Which operators carry a lower bound: two Be–N π bonds and one empty orbital of the molecule [Be]=[NH]

The molecule BeHN (SMILES [Be]=[NH]). It lies along z. Bond lengths in Å: Be–N 1.38. We keep 4 electrons in 5 localized RHF/6-31G* orbitals, and freeze the other 8. Filled in the mean field: 1 = πx(Be–N), 2 = πy(Be–N). Empty: 3 = sp(Be), 4 = πx*(Be–N), 5 = πy*(Be–N).

Let a_p and b_p remove an up and a down electron from orbital p, and E_pq = a_p†a_q + b_p†b_q. Then H = Σ h_pq E_pq + ½ Σ (pq|rs) (E_pq E_rs − δ_qr E_ps) is defined by these rounded integrals, with h_pq = h_qp and (pq|rs) = (qp|rs) = (rs|pq). Any others are set to zero. That can drop small repulsion integrals, apart from their mean field, which we add to h. With that and the rounding, this H is only a model of the active space. Energies are in millihartree.
h11 = −1728, h22 = −1728, h33 = −983, h44 = −1146, h55 = −1146, h14 = 324, h25 = 324
(11|11) = 510, (11|22) = 464, (11|33) = 250, (11|44) = 391, (11|55) = 364, (22|22) = 510, (22|33) = 250, (22|44) = 364, (22|55) = 391, (33|33) = 437, (33|44) = 318, (33|55) = 318, (44|44) = 375, (44|55) = 343, (55|55) = 375
(12|12) = 23, (13|13) = 7, (14|14) = 104, (15|15) = 10, (23|23) = 7, (24|24) = 10, (25|25) = 104, (34|34) = 40, (35|35) = 40, (45|45) = 16
(11|14) = −121, (11|25) = −105, (22|14) = −105, (22|25) = −121, (33|14) = 46, (33|25) = 46, (44|14) = −34, (44|25) = −35, (55|14) = −35, (55|25) = −34
(12|15) = −8, (12|24) = −8, (12|45) = 13, (13|34) = 16, (14|25) = 84, (15|24) = 10, (23|35) = 16

E₀ is the lowest energy of this finite-basis H for 4 electrons with total spin 0. ⟨H⟩ is linear in the moments γ_pq = ⟨E_pq⟩ and Γ(pq|rs) = ⟨E_pq E_rs⟩ − δ_qr γ_ps, the spin-free one- and two-electron reduced density matrices (RDMs). As H is real, we can take the state to be real, with γ_pq = γ_qp and Γ(pq|rs) = Γ(rs|pq) = Γ(qp|sr). Minimizing ⟨H⟩ over all values of the moments that meet a chosen set of necessary conditions is a semidefinite program, and gives a lower bound (the variational 2-RDM method, or bootstrap).

Our operators are the excitations E_pq, the triplet excitations M_pq = √6 b_p†a_q, the singlet pairs S_pq = b_q a_p + b_p a_q, the triplet pairs T_pq = √6 a_q a_p, the hole pairs S† and T†, and c_p = √2 a_p and c†. The square roots only clear fractions. Averaging a state over all directions of its spin leaves γ and Γ unchanged, so we always do so, for trial states too. Then γ and Γ determine the averages of our operators' products. Normal ordering gives
⟨E_pq†E_rs⟩ = δ_pr γ_qs + Γ(qp|rs)
⟨M_pq†M_rs⟩ = 3δ_pr γ_qs − Γ(qp|rs) − 2Γ(qs|rp)
⟨S_pq†S_rs⟩ = Γ(pr|qs) + Γ(ps|qr)
⟨T_pq†T_rs⟩ = Γ(pr|qs) − Γ(ps|qr)
For holes, add 2δ_pq w_rs + 2δ_rs w_pq − δ_ps w_rq − δ_rq w_ps to each Γ(pq|rs), where w = δ − γ.

The N-representability conditions that we impose are:
- Sum rules, two for the number of electrons and one for the total spin: R = Σ γ_pp − 4, R_pq = Σ_r Γ(pq|rr) − 3γ_pq and V_pq = Σ_r Γ(pr|rq) are zero.
- Box bounds: 0 ≤ γ_pp ≤ 2, 0 ≤ Γ(pp|qq) ≤ 4, and any other γ is within ±1 and Γ within ±2.
- ⟨A†A⟩ ≥ 0 for each single operator A above.
- The square O†O has ⟨O†O⟩ ≥ 0 for every real combination O of the operators in a chosen basis, so that their moment matrix ⟨A†B⟩ is positive semidefinite. It has a block for each type of operator, and the constant 1 counts as type E. Complete blocks give the P (S, T), Q (S†, T†) and G (E, M) conditions.

This H is small enough to diagonalize, so we do that first. To make a trial state, we take the main kets of the exact lowest state, and optimize and round their amplitudes. This trial state, which we don't normalize, gives an upper bound. In its kets, pq creates the singlet pair a_p†b_q† + a_q†b_p†, and pp creates a_p†b_p†.
ψ = 100|11 22⟩ − 13|11 55⟩ − 13|22 44⟩ − 7|14 25⟩ + 3|11 25⟩ + 3|14 22⟩ + 2|12 45⟩ + 2|14 55⟩ + 2|25 44⟩ + 2|44 55⟩
Its energy is U ≈ −4134.992, and its correlation energy, counted from its first ket, is 53. The orbitals hold 1.94, 1.94, 0.00, 0.06 and 0.06 electrons. By the gap we mean U minus the lower bound, and by a gain or loss a rise or fall of the lower bound. We also use E₀ to judge our progress and decide when to stop.

We start with all 111 operators in the basis. The bound is then −4137.153, and the gap is 2.161. Adding the T1 and T2 conditions as well, ⟨O†O + OO†⟩ ≥ 0 for every cubic O, would leave 0.748. The question is which of our operators the bound needs, if we let the gap grow to a limit of about 11. Choices are made before rounding, and ties or very near ties are broken arbitrarily. Gains, losses and computed bounds follow from the rounded gaps, so a very small gain or loss shows as zero. Moments, matrix entries, weights and other diagnostics are each rounded from unrounded values, so they can disagree in the last digits, or show as zero when small. Numbers are computed in floating point unless they are called proved. Proved bounds are rounded outwards, and the windows between them come from the printed numbers, as do percentages. By the minimizer we mean the optimal moments, taken near their analytic centre if they aren't unique.

Leaving aside the smallest blocks:
block | operators | gap without it | gap with no other block
E | 26 | 167.6 | 50.5
M | 25 | 2.810 | 599
S | 15 | 12.29 | 1674
S† | 15 | 2.981 | 1769
T | 10 | 2.585 | 3814
T† | 10 | 2.161 | 3826

The dual solution is a certificate: it writes ⟨H⟩ as the bound plus nonnegative terms, such as weighted squares. A term's slack is its value in ψ, so the slacks add up to the gap and show where the bound, or ψ, falls short. In a tight certificate, an operator's square can therefore have a large weight only if the operator nearly annihilates ψ. A certificate's split into squares isn't unique, so squares that we quote in different places can come from different splits.

These are some of the certificate's main squares:
weight | operator | slack
165 | E25 − 0.56 E11 − 0.55 E22 + 2.15 + … | 1.10
123 | E14 − 0.38 E22 − 0.36 E11 + 1.43 + … | 0.42
33 | S44 + 0.31 S14 + 0.23 S55 + 0.13 S11 + … | 0.05
31 | S55 + 0.31 S25 + 0.13 S22 + … | 0.04
10 | M14 + M25 + 0.33 M11 + 0.33 M22 + … | 0.06
To see why S44 and S11 go together, note that S44|22 44⟩ = S11|11 22⟩. These kets have amplitudes −13 and 100 in ψ, so they cancel in S44 + 0.13 S11. Its square averages to 0.0043 in ψ, against 0.068 for S44 alone.
Note that S55|11 55⟩ = S22|11 22⟩. These kets have amplitudes −13 and 100 in ψ, so they cancel in S55 + 0.13 S22. Its square averages to 0.0043 in ψ, against 0.068 for S55 alone.
Since M14 takes an electron from the nearly empty πx*(Be–N), it nearly annihilates ψ, and its square averages to only 0.10 there.

Losses from leaving out sum rules instead: the R_pp → 0.000; the other R_pq → 0.000; the spin rules → 0.288; all but R → 0.534.

We first remove the whole of blocks T†, c and c†, which leaves a gap of 2.161. We then try removing each operator in turn, and drop E13, E23, E31, E32, E33, E34, E35, E43, E53, M12, M13, M15, M21, M23, M24, M31, M32, M33, M34, M35, M42, M43, M44, M45, M51, M53, M54, M55, S12†, S13†, S15†, S23†, S24†, S33†, S34†, S35†, S45†, T12, T13, T15, T23, T24, T34, T35 and T45, which add little. That leaves a gap of 2.172. From here we remove one operator at a time. Removing an operator is like adding an infinite ε to its diagonal entry in the moment matrix. As ε grows, the bound falls at the rate Z, the operator's diagonal entry in the certificate's Gram matrix. But Z shrinks as other operators take over, at first over the range r = −Z/(dZ/dε). So Zr is a rough guide to the loss. It is usually too low, and far too low if the others can't take over fully. One extra solve gives Z and r for every operator, from the interior-point solver's Hessian on the central path at a barrier weight of gap/200. The first time, we try every removal by solving again. After that we try the four with the least Zr, five at random, and those that lost least when last tried. We take the one that loses least, and the tables show it with a random sample of the others that we tried.

With 46 operators left, the gap is 2.172. We try 46 removals, and show 7.
operator | Z | r | Zr | loss
E11 | 77 | 0.066 | 5.1 | 358
E24 | 36 | 0.0069 | 0.25 | 0.96
M52 | 0.21 | 0.84 | 0.18 | 0.599
S15 | 2.1 | 0.042 | 0.088 | 0.087
S25 | 5.4 | 0.057 | 0.31 | 64.2
S33 | 51 | 0.0081 | 0.41 | 316
S11† | 10 | 0.042 | 0.42 | 0.91
We remove S15, which takes a singlet pair from πx(Be–N) and πy*(Be–N).
The new minimizer has Γ(15|24) = 0.071 (0.093 in ψ; coefficient 20 in ⟨H⟩, counting every term with this moment) and Γ(14|25) = −0.319 (−0.302 in ψ; coefficient 168 in ⟨H⟩). For A = S45, B = S15 and C = S12,
⟨A†A⟩ = Γ(44|55) + Γ(45|54) = 0.0340
⟨A†B⟩ = Γ(14|55) + Γ(15|54) = −0.0204, ⟨B†B⟩ = Γ(11|55) + Γ(15|51) = 0.041
⟨A†C⟩ = Γ(14|25) + Γ(15|24) = −0.248, ⟨B†C⟩ = Γ(11|25) + Γ(12|51) = 0.039, ⟨C†C⟩ = Γ(11|22) + Γ(12|21) = 1.88
So O = A + 0.3B + 0.12C has ⟨O†O⟩ = −0.0042, against 0.0016 in ψ.

With 45 operators left, the gap is 2.259. We try 11 removals, and show 7.
operator | Z | r | Zr | loss
E15 | 41 | 0.011 | 0.45 | 0.97
E42 | 0.026 | 1.3 | 0.034 | 0.102
E51 | 0.018 | 1.2 | 0.022 | 0.070
M22 | 1.5 | 0.10 | 0.15 | 0.276
S33 | 52 | 0.0079 | 0.41 | 316
S14† | 2.1 | 0.049 | 0.10 | 0.113
S25† | 1.7 | 0.049 | 0.083 | 0.083
We remove E51, which moves an electron from πx(Be–N) to πy*(Be–N).
The new minimizer has Γ(24|42) = −0.066 (−0.055 in ψ; coefficient 10 in ⟨H⟩). For A = E24, B = E21 and C = E51,
⟨A†A⟩ = γ44 + Γ(24|42) = 0.0029
⟨A†B⟩ = γ14 + Γ(12|24) = −0.0086, ⟨B†B⟩ = γ11 + Γ(12|21) = 0.07
⟨A†C⟩ = Γ(15|24) = 0.082, ⟨B†C⟩ = Γ(12|51) = −0.03, ⟨C†C⟩ = γ11 + Γ(15|51) = 1.86
So O = A + 0.1B − 0.04C has ⟨O†O⟩ = −0.0015, against 0.0012 in ψ.

Next we remove S25†, which leaves a gap of 2.400.

With 43 operators left, the gap is 2.400. We try 10 removals, and show 7.
operator | Z | r | Zr | loss
E41 | 11 | 2.4 | 26 | 45.6
M25 | 9.0 | 0.015 | 0.14 | 0.425
S12 | 1.0 | 1.5 | 1.5 | 2.08
S23 | 7.1 | 0.10 | 0.71 | 1.57
S14† | 2.7 | 0.051 | 0.14 | 0.176
T14 | 35 | 0.0032 | 0.11 | 0.558
T25 | 23 | 0.0046 | 0.11 | 0.558
We remove S14†, which puts a singlet pair into πx(Be–N) and πx*(Be–N).
The new minimizer has Γ(11|11) = 1.86 (1.91 in ψ). For A = S11†, B = S14† and C = S44†,
⟨A†A⟩ = 4 − 4γ11 + 2Γ(11|11) = 0.070
⟨A†B⟩ = −2γ14 + 2Γ(11|14) = 0.041, ⟨B†B⟩ = 2 − γ11 − γ44 + Γ(11|44) + Γ(14|41) = 0.075
⟨A†C⟩ = 2Γ(14|14) = −0.509, ⟨B†C⟩ = −2γ14 + 2Γ(14|44) = −0.06, ⟨C†C⟩ = 4 − 4γ44 + 2Γ(44|44) = 3.80
So O = A − 0.4B + 0.13C has ⟨O†O⟩ = −0.013, against 0.0015 in ψ.

With 42 operators left, the gap is 2.576. We try 10 removals, and show 7.
operator | Z | r | Zr | loss
E14 | 166 | 0.83 | 138 | 176.4
E42 | 0.023 | 1.2 | 0.028 | 0.113
S24 | 3.0 | 0.061 | 0.18 | 0.202
S44 | 35 | 0.056 | 2.0 | 82.0
S11† | 7.1 | 0.039 | 0.28 | 1.50
T14 | 27 | 0.0024 | 0.065 | 0.49
T25 | 26 | 0.0025 | 0.065 | 0.49
We remove E42, which moves an electron from πy(Be–N) to πx*(Be–N).
The new minimizer has Γ(15|51) = −0.067 (−0.055 in ψ; coefficient 10 in ⟨H⟩). For A = E15 and B = E42,
⟨A†A⟩ = γ55 + Γ(15|51) = 0.0027
⟨A†B⟩ = Γ(15|24) = 0.096, ⟨B†B⟩ = γ22 + Γ(24|42) = 1.86
So O = A − 0.05B has ⟨O†O⟩ = −0.0023, against 0.0023 in ψ.

With 41 operators left, the gap is 2.689. We try 13 removals, and show 5.
operator | Z | r | Zr | loss
E54 | 10 | 0.032 | 0.32 | 0.46
M22 | 1.6 | 0.12 | 0.19 | 0.253
M25 | 10 | 0.021 | 0.21 | 0.259
M41 | 0.29 | 1.5 | 0.44 | 0.58
S24 | 3.0 | 0.063 | 0.19 | 0.186
We remove S24, which takes a singlet pair from πy(Be–N) and πx*(Be–N).
The new minimizer has Γ(24|45) = 0.000 (0.011 in ψ; coefficient 0 in ⟨H⟩) and Γ(14|25) = −0.325 (−0.302 in ψ; coefficient 168 in ⟨H⟩). For A = S45, B = S24 and C = S12,
⟨A†A⟩ = Γ(44|55) + Γ(45|54) = 0.028
⟨A†B⟩ = Γ(24|45) + Γ(25|44) = −0.025, ⟨B†B⟩ = Γ(22|44) + Γ(24|42) = 0.046
⟨A†C⟩ = Γ(14|25) + Γ(15|24) = −0.231, ⟨B†C⟩ = Γ(12|24) + Γ(14|22) = 0.04, ⟨C†C⟩ = Γ(11|22) + Γ(12|21) = 1.87
So O = A + 0.4B + 0.1C has ⟨O†O⟩ = −0.0089, against 0.0021 in ψ.

Next we remove M14, which leaves a gap of 3.42.

With 39 operators left, the gap is 3.42. We try 13 removals, and show 7.
operator | Z | r | Zr | loss
E12 | 4.4 | 0.23 | 1.0 | 5.18
E21 | 6.4 | 0.22 | 1.4 | 3.75
E45 | 9.2 | 0.048 | 0.44 | 0.30
M11 | 0.73 | 0.45 | 0.33 | 0.61
M41 | 0.041 | 4.1 | 0.17 | 0.30
S33 | 31 | 0.0071 | 0.22 | 316
T14 | 23 | 0.0028 | 0.064 | 0.63
We remove M41, which moves an electron from πx(Be–N) to πx*(Be–N) and flips its spin. That makes S12 matter more: its loss rises from 4.09 to 43.4.
The new minimizer has Γ(15|24) = 0.01 (0.09 in ψ; coefficient 20 in ⟨H⟩) and Γ(25|25) = −0.268 (−0.246 in ψ; coefficient 104 in ⟨H⟩). For A = M25, B = M22, C = M52 and D = M41,
⟨A†A⟩ = 3γ55 − 2Γ(22|55) − Γ(25|52) = 0.1290
⟨A†B⟩ = 3γ25 − 3Γ(22|25) = −0.044, ⟨B†B⟩ = 3γ22 − 3Γ(22|22) = 0.091
⟨A†C⟩ = −3Γ(25|25) = 0.803, ⟨B†C⟩ = −3Γ(22|25) = −0.120, ⟨C†C⟩ = 3γ22 − 2Γ(22|55) − Γ(25|52) = 5.70
⟨A†D⟩ = −Γ(14|25) − 2Γ(15|24) = 0.307, ⟨B†D⟩ = −2Γ(12|24) − Γ(14|22) = −0.03, ⟨C†D⟩ = −2Γ(12|54) − Γ(14|52) = 0.02, ⟨D†D⟩ = 3γ11 − 2Γ(11|44) − Γ(14|41) = 5.58
So O = A + 0.3B − 0.13C − 0.05D has ⟨O†O⟩ = −0.0079, against 0.0068 in ψ.

Next we remove E45, which leaves a gap of 4.13.

With 37 operators left, the gap is 4.13. We try 10 removals, and show 7.
operator | Z | r | Zr | loss
M11 | 0.69 | 0.68 | 0.47 | 0.77
M22 | 3.0 | 0.39 | 1.2 | 1.72
S33 | 29 | 0.011 | 0.32 | 316
S22† | 4.8 | 0.059 | 0.28 | 2.41
S55† | 0.17 | 2.0 | 0.34 | 0.88
T14 | 16 | 0.0041 | 0.066 | 0.94
T25 | 32 | 0.0021 | 0.067 | 0.94
We remove M11, which flips the spin in πx(Be–N).
The new minimizer has Γ(12|51) = 0.01 (−0.04 in ψ; coefficient −16 in ⟨H⟩) and Γ(12|21) = −1.79 (−1.88 in ψ; coefficient 23 in ⟨H⟩). For A = M25, B = M11, C = M22 and D = M52,
⟨A†A⟩ = 3γ55 − 2Γ(22|55) − Γ(25|52) = 0.135
⟨A†B⟩ = −Γ(11|25) − 2Γ(12|51) = −0.076, ⟨B†B⟩ = 3γ11 − 3Γ(11|11) = 0.12
⟨A†C⟩ = 3γ25 − 3Γ(22|25) = −0.101, ⟨B†C⟩ = −Γ(11|22) − 2Γ(12|21) = −0.09, ⟨C†C⟩ = 3γ22 − 3Γ(22|22) = 0.27
⟨A†D⟩ = −3Γ(25|25) = 0.78, ⟨B†D⟩ = −Γ(11|25) − 2Γ(12|51) = −0.08, ⟨C†D⟩ = −3Γ(22|25) = −0.13, ⟨D†D⟩ = 3γ22 − 2Γ(22|55) − Γ(25|52) = 5.54
So O = A + 0.6B + 0.4C − 0.1D has ⟨O†O⟩ = −0.074, against 0.026 in ψ.

With 36 operators left, the gap is 4.90. We try 9 removals, and show 7.
operator | Z | r | Zr | loss
E24 | 41 | 0.091 | 3.7 | 36.6
E41 | 12 | 2.9 | 35 | 60.6
M22 | 1.7 | 0.38 | 0.65 | 0.96
S13 | 3.1 | 2.8 | 8.7 | 66.8
S22† | 7.1 | 0.051 | 0.36 | 1.84
S55† | 0.18 | 1.6 | 0.29 | 0.60
T14 | 17 | 0.0061 | 0.10 | 0.81
We remove S55†, which puts a singlet pair into πy*(Be–N).
The new minimizer has Γ(22|22) = 1.82 (1.91 in ψ) and Γ(15|15) = −0.15 (0.00 in ψ; coefficient 10 in ⟨H⟩). For A = S11†, B = S22†, C = S44† and D = S55†,
⟨A†A⟩ = 4 − 4γ11 + 2Γ(11|11) = 0.077
⟨A†B⟩ = 2Γ(12|12) = 0.003, ⟨B†B⟩ = 4 − 4γ22 + 2Γ(22|22) = 0.07
⟨A†C⟩ = 2Γ(14|14) = −0.53, ⟨B†C⟩ = 2Γ(24|24) = −0.12, ⟨C†C⟩ = 4 − 4γ44 + 2Γ(44|44) = 3.80
⟨A†D⟩ = 2Γ(15|15) = −0.30, ⟨B†D⟩ = 2Γ(25|25) = −0.55, ⟨C†D⟩ = 2Γ(45|45) = 0.06, ⟨D†D⟩ = 4 − 4γ55 + 2Γ(55|55) = 3.81
So O = A + 0.9B + 0.2C + 0.2D has ⟨O†O⟩ = −0.12, against 0.054 in ψ.

With 35 operators left, the gap is 5.50. We try 10 removals, and show 7.
operator | Z | r | Zr | loss
E54 | 24 | 0.26 | 6.2 | 50.8
M22 | 1.3 | 0.43 | 0.56 | 0.76
S33 | 31 | 0.021 | 0.65 | 315
S45 | 62 | 0.18 | 11 | 43.2
S22† | 2.1 | 0.089 | 0.19 | 1.29
S44† | 0.25 | 2.2 | 0.55 | 1.15
T14 | 19 | 0.0056 | 0.11 | 0.73
We remove T14, which takes a triplet pair from πx(Be–N) and πx*(Be–N).
The new minimizer has Γ(12|45) = −0.053 (0.00 in ψ; coefficient 26 in ⟨H⟩), Γ(11|44) = 0.04, Γ(14|41) = 0.04, Γ(15|42) = 0.004, Γ(22|55) = 0.03 and Γ(25|52) = 0.03. For O = T14 + T25,
⟨O†O⟩ = [Γ(11|44) − Γ(14|41)] + [Γ(22|55) − Γ(25|52)] + 2[Γ(12|45) − Γ(15|42)] = 0.000 + 0.000 − 0.114 = −0.114, against 0.005 in ψ.

Next we remove T25, which leaves a gap of 6.23.

With 33 operators left, the gap is 6.23. We try 8 removals, and show 6.
operator | Z | r | Zr | loss
E41 | 12 | 3.4 | 41 | 62.1
M22 | 1.4 | 0.40 | 0.56 | 0.56
M52 | 0.40 | 2.5 | 1.0 | 0.93
S12 | 1.7 | 7.4 | 13 | 43.2
S33 | 23 | 0.0092 | 0.21 | 316
S22† | 2.9 | 0.036 | 0.10 | 0.64
We remove M22, which flips the spin in πy(Be–N).
The new minimizer has γ25 = −0.035 (0.03 in ψ; coefficient 648 in ⟨H⟩), γ22 = 1.84 (1.94 in ψ), γ55 = 0.077, Γ(22|22) = 1.70, Γ(22|25) = 0.022, Γ(22|55) = 0.042, Γ(25|25) = −0.251 and Γ(25|52) = 0.042. For O = M25 + 0.4 M22 − 0.1 M52,
⟨O†O⟩ = [3γ55 − 2Γ(22|55) − Γ(25|52)] + 0.16[3γ22 − 3Γ(22|22)] + 0.01[3γ22 − 2Γ(22|55) − Γ(25|52)] + 0.8[3γ25 − 3Γ(22|25)] + 0.6Γ(25|25) + 0.24Γ(22|25) = 0.105 + 0.067 + 0.054 − 0.137 − 0.151 + 0.005 = −0.057, against 0.0068 in ψ.

Next we remove these, with the gap after each: M25 → 7.16; M52 → 7.16; S22† → 7.76; S11† → 8.55; S44† → 8.55.

Every removal that we try now would take the gap past our limit, so we stop. A check of all the removals shows that the cheapest, of E15, would raise it to 14.63. We end with these 27 operators, for which the bound is −4143.54 and the gap is 8.55:
Block E: all but E13, E23, E31, E32, E33, E34, E35, E42, E43, E45, E51 and E53
Block S: all but S15 and S24

Losses don't add. Two operators that can stand in for each other lose more together than the sum, and two that need each other lose less. We try a random 40 of the 250 pairs that share an orbital or a block. These are the three that lose most relative to the sum, the two that lose least, and three more at random:
A | B | without A | without B | without both
E12 | S23 | 37.3 | 13.25 | 133.3
E21 | E24 | 119.1 | 37.8 | 119.4
E25 | E44 | 309 | 147.4 | 335
E41 | E44 | 62.1 | 147.4 | 370
E54 | S35 | 53.7 | 13.25 | 121.6
S11 | S33 | 40.8 | 315 | 342
S12 | S22 | 44.5 | 40.7 | 83.7
S12 | S45 | 44.5 | 44.5 | 44.5

For comparison, a greedy search upwards from an empty basis picks these, with the gap after each: E14, E25, E52 and E55 → 3024; E33 → 1864; E44 → 1299; E41 → 1046; E11 → 974; the constant → 896; M23, M35 and M53 → 691; E31, E34 and E43 → 512; E12, E15, E21 and E24 → 312; E54 → 206.3; E51 → 148.0; E45 → 115.1; E13 → 87.2; E42 → 65.3; M32 → 51.7; S33 and S55 → 41.0.

For a proof in whole numbers, we take the conditions that we chose, and leave out operators or split blocks wherever that loses little. We then search for whole numbers near their sum-of-squares certificate for 20⟨H⟩, by lattice reduction and simulated annealing, having found nothing good enough for 2⟨H⟩, 4⟨H⟩ or 10⟨H⟩. Each Gram matrix Z below is given by its lower triangle. It is positive semidefinite, since in Gaussian elimination every pivot is positive, and so Σ Z_AB ⟨A†B⟩ ≥ 0.

1: 30651
E25: 8411 3280
E14: 8471 1441 3158
E11: −7982 −1985 −2394 2126
E22: −7886 −2366 −1994 2007 2075
E44: −4263 −911 −1408 1164 1044 672
E55: −4192 −1405 −924 1036 1133 520 646
E41: 2743 757 756 −714 −706 −380 −376 246
E52: 2668 750 723 −691 −690 −365 −369 239 233
Pivots: 30651, 972, 14, 3.8, 0.12, 8.0, 1.9, 0.17, 0.01

E24: 719
E15: 170 428
E54: 24 −170 412
E21: −160 −182 260 215
E12: −208 −136 230 202 204
Pivots: 719, 388, 332, 5.1, 3.1

S55: 904
S44: 80 870
S33: 200 200 827
S25: 271 0 160 103
S14: 85 254 160 30 100
S11: 50 142 35 11 44 25
S22: 145 50 35 42 24 14 25
Pivots: 904, 863, 744, 6.2, 11, 0.17, 0.08

S45: 1561
S12: 200 26
Pivots: 1561, 0.38

S34: 1628
S13: 320 64
Pivots: 1628, 1.1

S35: 1503
S23: 344 79
Pivots: 1503, 0.27

Single squares, with |O|² = O†O: 370|S24|² + 521|S15|² + 181|S22†|² + 141|S11†|² + 772|T25|² + 550|T14|²
Sum rules: −12737 R + 2627 R11 + 1200 R14 + 2613 R22 + 1152 R25 + 2308 R33 + 2206 R44 + 2051 R55 + 15 V11 − 48 V25 + 61 V33 − 889 V44 − 764 V55
Subtract the averages of all these from 20⟨H⟩. For example, these coefficients of 20⟨H⟩ split as follows:
γ14: 12960 = 16560 (E) − 3600 (sum rules)
γ25: 12960 = 16416 (E) − 3456 (sum rules)
Γ(11|14): −4840 = −6216 (E) + 176 (S) + 1200 (sum rules)
Γ(11|25): −4200 = −5352 (E) + 1152 (sum rules)
Γ(12|21): 460 = 419 (E) + 26 (S) + 15 (sum rules)
Γ(14|14): 2080 = 1512 (E) + 568 (S)
Γ(14|22): −4200 = −5400 (E) + 1200 (sum rules)
Γ(14|25): 3360 = 2960 (E) + 400 (S)
Γ(14|52): 3360 = 3360 (E)
Γ(25|25): 2080 = 1500 (E) + 580 (S)
The remainder is −82887 − γ11 + γ33 + Γ(11|33) + 9Γ(11|44) + 9Γ(11|55) + 3Γ(22|44) + 15Γ(22|55) + 347Γ(33|33) + 218Γ(33|44) + 498Γ(33|55) + 21Γ(44|44) + 2Γ(44|55) + 9Γ(55|55), which by the box bounds is at least −82889.
So E₀ ≥ −82889/20. The computed bound was −4143.54, so this shorter proof gives up 0.91.

With the trial state, we have proved −4144.45 ≤ E₀ ≤ −4134.99, a window of 9.46, or 18% of ψ's correlation energy. Our earlier diagonalization gave E₀ ≈ −4135.32, so the lower bound is off by 9.13 and the upper by 0.33.